Spin conditions in density-matrix bounds: PO, (11e, 8o)

The bond length is set to 1.49 Å. H is the Coulomb Hamiltonian of 11 electrons in the 8 natural orbitals of a ²B₂ CASSCF/cc-pVTZ solution, with 6 inner orbitals (4 a₁, 1 b₁, 1 b₂) kept full. This finite model is defined by its integrals in double precision, and its lower bounds say nothing about the continuum.

Orbitals (C2v labels; main atomic weights):
1 (a₁): mainly s (σ); O 2s 79%, P 3s 13%
2 (a₁): σ on P; P 3s 71%, P 3p 12%
3 (b₂): π; O 2p 76%, P 3p 23%
4 (a₁): σ; O 2p 70%, P 3p 25%
5 (b₁): π; O 2p 71%, P 3p 27%
6 (b₂): π*; P 3p 76%, O 2p 22%
7 (b₁): π*; P 3p 64%, O 2p 27%
8 (a₁): σ*; P 3p 47%, O 2p 17%, non-valence 17%

The determinant Φ with occupations |22222100⟩ and unpaired spins up lies at −415.6053 hartree. E is H's lowest doublet eigenvalue, in millihartree (mEh) from there, and −E will be called the correlation energy. How much does each way of imposing the spin tighten the lower bound, and can the bounds order the doublet and the quartet of this H?

Energy bounds are rounded outwards (lower ones down, upper ones up). The gaps and percentages that follow come from the printed numbers.

⟨H⟩ is linear in the one- and two-electron density matrices (the moments), so its minimum under conditions that every state obeys is a lower bound, here certified in interval arithmetic. The minimizing moments are called the optimum. With annihilators a, occupations n = a†a and their total N, ⟨B†B⟩ ≥ 0 for any linear combination B of monomials aa (D), a†a† (Q) or a†a (G). For aaa (T1) or a†aa (T2), the three-electron terms cancel in ⟨B†B + BB†⟩ ≥ 0. T2′ is ⟨B†B + CC†⟩ ≥ 0, where C is of type a†aa and B adds single annihilators to it.

Full CI (252 ²B₂ functions) gives a state Ψ with the leading weights |22222100⟩ 0.940, |22220120⟩ 0.021, |22121210⟩ 0.013, |22211111⟩ 0.012, |22112201⟩ 0.0043, |22202102⟩ 0.0043 and occupations 1.998, 1.995, 1.980, 1.973, 1.929, 1.019, 0.075, 0.030. Ψ proves E ≤ −95.981 and is numerically exact, so a lower bound's gap to that is its own slack. The lowest quartet (⁴B₂, led by |22221110⟩ 0.971, |22121210⟩ 0.0099) is at most 166.657 and the lowest sextet (⁶A₁, led by |22121111⟩ 0.996, |22111112⟩ 0.0020) is at most 799.7.

With only ⟨X(N − 11)⟩ = 0, for X = 1 or a†a, every spin is admitted. ⟨X(S_z − 1/2)⟩ = 0 admits every S ≥ 1/2. ⟨S²⟩ = 3/4 can also be put on spin-averaged moments. One can also fix ⟨S²⟩ together with any S_z of the doublet. In the top component, S_z = 1/2, which is Ψ's and has 6 ↑ and 5 ↓ electrons, ⟨S₋S₊⟩ = 3/4 − 1/2×3/2 = 0, so ⟨XS₊⟩ = 0 as well.

Lower bounds on E, with gaps over the correlation energy (– was not run):
imposed | moments | DQG | DQG+T1 | DQG+T1+T2′ | seconds | ⟨S²⟩ at DQG
no spin | 352 | −105.21 (9.6%) | −103.30 (7.6%) | −96.695 (0.74%) | 0.1/0.2/1.5 | 0.76
S², averaged | 352 | −105.16 (9.6%) | −103.26 (7.6%) | −96.692 (0.74%) | 0.09/0.2/1.3 | 0.75
S_z = 1/2 alone | 876 | −102.28 (6.6%) | −100.62 (4.8%) | – | 0.5/0.9 | 0.75
S², S_z = 1/2, S₊ | 876 | −101.96 (6.2%) | −100.42 (4.6%) | −96.373 (0.41%) | 0.5/0.9/6.9 | 0.75

The top component closes 35% of the averaged DQG gap. In a true doublet, the projection theorem gives that component's n↑, n↓ = n/2 ± 2/3 ⟨s·S⟩ for an orbital with occupation n and spin s. At the DQG optima (uncertified):
orbital | n↑, n↓ in Ψ | top component | averaged n | averaged ⟨s·S⟩ | implied n↑, n↓
1 | 0.999, 0.999 | 0.999, 0.999 | 1.997 | 0.000 | 0.999, 0.999
2 | 0.998, 0.998 | 0.996, 0.996 | 1.992 | −0.001 | 0.995, 0.997
3 | 0.999, 0.981 | 0.998, 0.978 | 1.976 | 0.008 | 0.993, 0.983
4 | 0.986, 0.987 | 0.985, 0.984 | 1.968 | 0.005 | 0.987, 0.981
5 | 0.963, 0.966 | 0.960, 0.963 | 1.920 | 0.008 | 0.965, 0.955
6 | 1.000, 0.019 | 0.999, 0.024 | 1.023 | 0.737 | 1.003, 0.020
7 | 0.039, 0.035 | 0.047, 0.039 | 0.090 | 0.001 | 0.046, 0.044
8 | 0.015, 0.015 | 0.016, 0.016 | 0.033 | −0.009 | 0.011, 0.023
No doublet has n₆↑ = 1.003.

Even in the top component, the DQG optimum violates T1, for example on orbitals 2 [σ on P], 5 [π] and 7 [π*]. Take B₁ = a₅↓a₂↓a₂↑ and B₂ = a₇↓a₇↑a₅↓ (braces are anticommutators).
rounded mean of | Ψ | DQG
{B₁†, B₁} = n₂↑n₂↓n₅↓ + (1−n₂↑)(1−n₂↓)(1−n₅↓) = 1 − n₂↑ − n₂↓ − n₅↓ + n₂↑n₂↓ + n₂↑n₅↓ + n₂↓n₅↓ | 0.9635 | 0.9621
{B₂†, B₂} = n₅↓n₇↑n₇↓ + (1−n₅↓)(1−n₇↑)(1−n₇↓) | 0.0025 | 0.0015
{B₁†, B₂} = [n₅↓ + (1−n₅↓)]a†₂↑a†₂↓a₇↓a₇↑ = a†₂↑a†₂↓a₇↓a₇↑ | −0.0383 | −0.0485
In the last column the cross term's size exceeds the Cauchy–Schwarz limit √(0.9621×0.0015) = 0.0380. For B = B₁ + 15B₂, ⟨B†B + BB†⟩ = 0.9621 + 225×0.0015 − 30×0.0485 = −0.1554, against 0.3770 in Ψ. Alone, this 2×2 block gives E ≥ −101.94, closing 0.3% of the gap.

There too, the DQG optimum violates T2, for example on orbitals 4 [σ], 7 [π*] and 8 [σ*]. Take B₁ = a†₇↑a₈↓a₄↑ and B₂ = a†₇↓a₈↓a₄↓.
rounded mean of | Ψ | DQG
{B₁†, B₁} = n₄↑(1−n₇↑)n₈↓ + (1−n₄↑)n₇↑(1−n₈↓) = n₇↑ − n₄↑n₇↑ + n₄↑n₈↓ − n₇↑n₈↓ | 0.0073 | 0.0060
{B₂†, B₂} = n₄↓(1−n₇↓)n₈↓ + (1−n₄↓)n₇↓(1−n₈↓) | 0.0019 | −0.0001
{B₁†, B₂} = −[n₈↓ + (1−n₈↓)]a†₄↑a†₇↓a₇↑a₄↓ = −a†₄↑a†₇↓a₇↑a₄↓ | −0.0014 | −0.0036
The last column's −0.0001 for B₂ is already impossible, and the cross term makes it worse. For B = B₁ + 2B₂, ⟨B†B + BB†⟩ = 0.0060 − 4×0.0001 − 4×0.0036 = −0.0088, against 0.0093 in Ψ. Alone, this 2×2 block gives E ≥ −101.90, closing 1.0% of the gap.

With averaged moments, the DQG optimum violates T1, for example on orbitals 5 [π] and 6, 7 [π*]. Take B₁ = a₇↑a₆↑a₅↓ and B₂ = a₇↑a₆↓a₅↑.
rounded mean of | averaged Ψ | DQG
{B₁†, B₁} = n₅↓n₆↑n₇↑ + (1−n₅↓)(1−n₆↑)(1−n₇↑) = 1 − n₅↓ − n₆↑ − n₇↑ + n₅↓n₆↑ + n₅↓n₇↑ + n₆↑n₇↑ | 0.0133 | 0.0088
{B₂†, B₂} = n₅↑n₆↓n₇↑ + (1−n₅↑)(1−n₆↓)(1−n₇↑) | 0.0022 | 0.0010
{B₁†, B₂} = [n₇↑ + (1−n₇↑)]a†₅↓a†₆↑a₆↓a₅↑ = a†₅↓a†₆↑a₆↓a₅↑ | 0.0000 | 0.0078
In the last column the cross term's size exceeds the Cauchy–Schwarz limit √(0.0088×0.0010) = 0.0030. For B = B₁ − B₂, ⟨B†B + BB†⟩ = 0.0088 + 0.0010 − 2×0.0078 = −0.0058, against 0.0155 in the averaged Ψ.

The quartet is bounded with averaged moments and ⟨S²⟩ = 15/4. With the top component's bounds and the two trial energies, that encloses its height above the doublet.
conditions | quartet ≥ | at least | at most
DQG | 146.6 | 146.6 − (−95.981) = 242.581 | 166.657 − (−101.96) = 268.617
DQG+T1 | 154.81 | 154.81 − (−95.981) = 250.791 | 166.657 − (−100.42) = 267.077
DQG+T1+T2′ | 162.25 | 162.25 − (−95.981) = 258.231 | 166.657 − (−96.373) = 263.030
DQG proves that the doublet is the lower of the two in these orbitals, and the last rung pins the splitting to a width of 4.799, or 1.8% of the trial energies' difference.